Necessary and sufficient conditions for the finite-range well r to bind

In the continuum in three dimensions, H = −∇² − g v(r) (ħ = 1, mass ½), with v(r) = r for r < 1 and v = 0 beyond. For angular momenta ℓ = 0, 1, 2, 3, 4, 7 and 15, bound the coupling at which the first bound state appears.

Bounds and their coefficients are rounded outwards (lower bounds down, sufficient couplings up). The table of lower bounds and the errors come from the printed numbers.

With t = ln r and λ = ℓ + ½, a sector binds exactly when some w(t), which stands for √r times the radial function, has ∫(w′² + λ²w²) dt < g∫q w² dt, where q = r²v. Hölder's inequality and the sharp Sobolev inequality on the line then require g^p I(p) ≥ C(2λ)^(2p−1), with I(p) = ∫q^p dt and C = p^p Γ(p)²/((p − 1)^(p−1) Γ(2p)) (Glaser–Martin–Grosse–Thirring). p = 1 is Bargmann's condition.

I(1) = ∫₀¹ r² dr = 1/3 ≈ 0.333333, so g ≥ 6λ
I(5/4) ≈ 0.266667, so g ≥ 7.4231λ^(6/5)
I(3/2) ≈ 0.222222, so g ≥ 6.9607λ^(4/3)
I(2) = ∫₀¹ r⁵ dr = 1/6 ≈ 0.166667, so g ≥ 5.6568λ^(3/2)
I(3) = ∫₀¹ r⁸ dr = 1/9 ≈ 0.111111, so g ≥ 4.0165λ^(5/3)
I(4) = ∫₀¹ r¹¹ dr = 1/12 ≈ 0.0833333, so g ≥ 3.1936λ^(7/4)
I(6) = ∫₀¹ r¹⁷ dr = 1/18 ≈ 0.0555556, so g ≥ 2.4153λ^(11/6)
p → ∞ is Hardy's bound. q peaks at r = 1, and q ≤ 1 gives g ≥ λ².

The resulting lower bounds on g are:
ℓ | p = 1 | 5/4 | 3/2 | 2 | 3 | 4 | 6 | ∞
0 | 3.00 | 3.23 | 2.76 | 1.99 | 1.26 | 0.949 | 0.677 | 0.250
1 | 9.00 | 12.07 | 11.9 | 10.3 | 7.89 | 6.49 | 5.07 | 2.25
2 | 15.0 | 22.2 | 23.6 | 22.3 | 18.4 | 15.8 | 12.9 | 6.25
3 | 21.0 | 33.3 | 36.9 | 37.0 | 32.4 | 28.6 | 24.0 | 12.2
4 | 27.0 | 45.1 | 51.7 | 53.9 | 49.2 | 44.4 | 38.0 | 20.2
7 | 45.0 | 83.3 | 102 | 116 | 115 | 108 | 97.1 | 56.2
15 | 93.0 | 199 | 269 | 345 | 387 | 386 | 367 | 240

Martin's s-wave condition is g² ∫v dr ∫r²v dr ≥ 1. Here ∫v dr = 1/2 = 0.5 and ∫r²v dr = 1/4 = 0.25, so g ≥ 2.82.

Any trial w gives a sufficient coupling, the left side's integral over the right's. Calogero's has a kink at r = R, and the Sobolev optimizers are smooth.
ℓ = 0: √min(r/R, R/r) with R = 0.81 gives 1/0.27214, or 3.68. √sech(ln(r/0.74)) gives (3π/8)/0.319006, or 3.70.
ℓ = 1: min(r/R, R/r)^(3/2) with R = 0.85 gives 3/0.20216, or 14.9. √sech(3 ln(r/0.8)) gives (9π/8)/0.268232, or 13.18.
ℓ = 2: min(r/R, R/r)^(5/2) with R = 0.86 gives 5/0.16232, or 30.9. √sech(5 ln(r/0.83)) gives (15π/8)/0.226720, or 25.99.
ℓ = 3: min(r/R, R/r)^(7/2) with R = 0.88 gives 7/0.13635, or 51.4. sech(7 ln(r/0.83)/2) gives (28/3)/0.222845, or 41.89.
ℓ = 4: min(r/R, R/r)^(9/2) with R = 0.89 gives 9/0.11785, or 76.4. sech(9 ln(r/0.85)/2) gives 12/0.199169, or 60.26.
ℓ = 7: min(r/R, R/r)^(15/2) with R = 0.91 gives 15/0.084412, or 178. sech(15 ln(r/0.88)/2) gives 20/0.150874, or 132.6.
ℓ = 15: min(r/R, R/r)^(31/2) with R = 0.95 gives 31/0.048555, or 639. sech²(31 ln(r/0.91)/4) gives (248/5)/0.114758, or 432.3.

A validated node count gives the true thresholds, and relative errors are measured from the middle of its interval. The table has them for the better upper bound and for the best finite p above. Its last columns share out the latter's loss, unless that is negligible, between the two inequalities, in the true state (uncertified).
ℓ | between | upper bound's error | p | its error | Hölder's share | Sobolev's
0 | 3.476 and 3.477 | 5.9% | 5/4 | 7.1% | 88% | 12%
1 | 13.012 and 13.013 | 1.3% | 5/4 | 7.2% | 83% | 17%
2 | 25.638 and 25.639 | 1.4% | 3/2 | 8.0% | 87% | 13%
3 | 41.126 and 41.127 | 1.9% | 2 | 10% | 88% | 12%
4 | 59.342 and 59.343 | 1.5% | 2 | 9.2% | 88% | 12%
7 | 129.56 and 129.57 | 2.3% | 2 | 10% | 83% | 17%
15 | 424.08 and 424.09 | 1.9% | 3 | 8.7% | 84% | 16%